Counting the vibrational levels of ⁸⁸Sr²⁺–⁸⁶Kr

Let ρ = r/(3 Å) > 0 be the scaled separation in ⁸⁸Sr²⁺–⁸⁶Kr, and u = 1/ρ. Without rotation, in cm⁻¹,

H = −B d²/dρ² + V, B = 0.04311, V = −7300u⁴ + 7060u⁶ − 62620u⁸ + 109250u¹⁰ − 66540u¹² + 14080u¹⁴.

B belongs to the reduced mass 43.45 daltons. V was fitted to counterpoise-corrected CCSD(T) energies in a diffuse triple-zeta basis from 2.4 to 7.3 Å (rms error 0.4% of the depth), so its coefficients are not the true long-range constants. The rounded numbers define H, whose continuum starts at 0.

Bound the number N of negative eigenvalues, and the scattering length of this model. All claims are about this model, not about experiment.

Bounds on the scattering length, and figures marked "at least" or "at most", are rounded outwards (lower ones down, upper ones up).

The substitution ψ(ρ) = ρφ(u) turns ⟨H⟩/B into ∫(φ′² + qφ²)du, where bound states have φ(0) = 0, and

q = V/(Bu⁴) ≈ −169300 + 163800u² − 1453000u⁴ + 2534000u⁶ − 1543000u⁸ + 326600u¹⁰.

The long tail is now a finite well, since q ≥ 0 beyond u ≈ 1.19102. Bargmann's bound is the integral of u|q| over that well, about 120103.14 − 82384.54 + 691038.64 − 1282659.83 + 886548.18 − 221758.6 = 110886.99, so, with a margin for that end point, N ≤ 110887.

The curve Au⁶ − Cu⁴ is solvable at zero energy, by u·exp(−√(A/B)u²/2) times Laguerre polynomials, and gains a level each time C/√(AB) passes 3, 7, 11, …. It lies under V for A = 9900 and C = 16370, as 9070 − 2840u² − 62620u⁴ + 109250u⁶ − 66540u⁸ + 14080u¹⁰ ≥ 0. Then C/√(AB) = 792.40, so N ≤ 198.

By Sturm's oscillation theorem, N is the number of nodes of the solution of φ″ = qφ that decays into the repulsive wall; it need not vanish at u = 0. Enclose q between staircases and integrate from a point beyond which q ≥ 0. The higher staircase, started with φ = 0, raises H and can only lose nodes. The lower one, started with φ′ = 0, can only gain them. On 5 steps of 0.24, with the phase 0.24√(−q) of each step in units of π:

u | q at most | phase | nodes so far | q at least | phase | nodes so far
1.2 to 0.96 | 8000 | – | 0 | −165000 | 31.03 | 31
0.96 to 0.72 | −164000 | 30.94 | 31 | −222000 | 35.99 | 67
0.72 to 0.48 | −181000 | 32.50 | 63 | −221000 | 35.91 | 103
0.48 to 0.24 | −164000 | 30.94 | 94 | −182000 | 32.59 | 136
0.24 to 0 | −164000 | 30.94 | 125 | −170000 | 31.50 | 167

These staircases give 125 ≤ N ≤ 167. Once the two counts agree, no level crosses zero between the staircases, and the scattering length −3φ′(0)/φ(0) Å lies between theirs. Starting from u = 1.3:

steps | N | scattering length (Å) | time
16 | 145 to 159 | no bound | 100 ms
64 | 150 to 154 | no bound | 400 ms
256 | 151 to 153 | no bound | 30 ms
1024 | 152 | [−63, 1126] | 100 ms
4096 | 152 | [321, 572] | 600 ms
16384 | 152 | [412, 474] | 2.1 s
65536 | 152 | [435, 451] | 7.9 s

So ⁸⁸Sr²⁺–⁸⁶Kr has exactly 152 vibrational levels in this model. Bargmann's integral is 730 times that, and the solvable curve has 46 too many. The semiclassical count, the integer part of ∫√(−q)du/π + 1/4 = 152.391, is right. Gribakin and Flambaum's estimate of the length is −1234.51 tan 151.8905071π = 442.2 Å, which is not excluded. Some other isotopes, with 65536 steps:

pair | B | semiclassical | N | scattering length (Å)
⁸⁷Sr²⁺–⁸²Kr | 0.04442 | 150.13 | 150 | [2764, 2847]
⁸⁸Sr²⁺–⁸²Kr | 0.04418 | 150.54 | 150 | [−149, −134]
⁸⁸Sr²⁺–⁸⁴Kr | 0.04363 | 151.48 | 151 | [66, 80]
⁸⁶Sr²⁺–⁸⁶Kr | 0.04361 | 151.52 | 151 | [−68, −54]

Gaps and ratios use the printed bounds unless stated. Intermediate decimals and uncertified values are each rounded from full precision.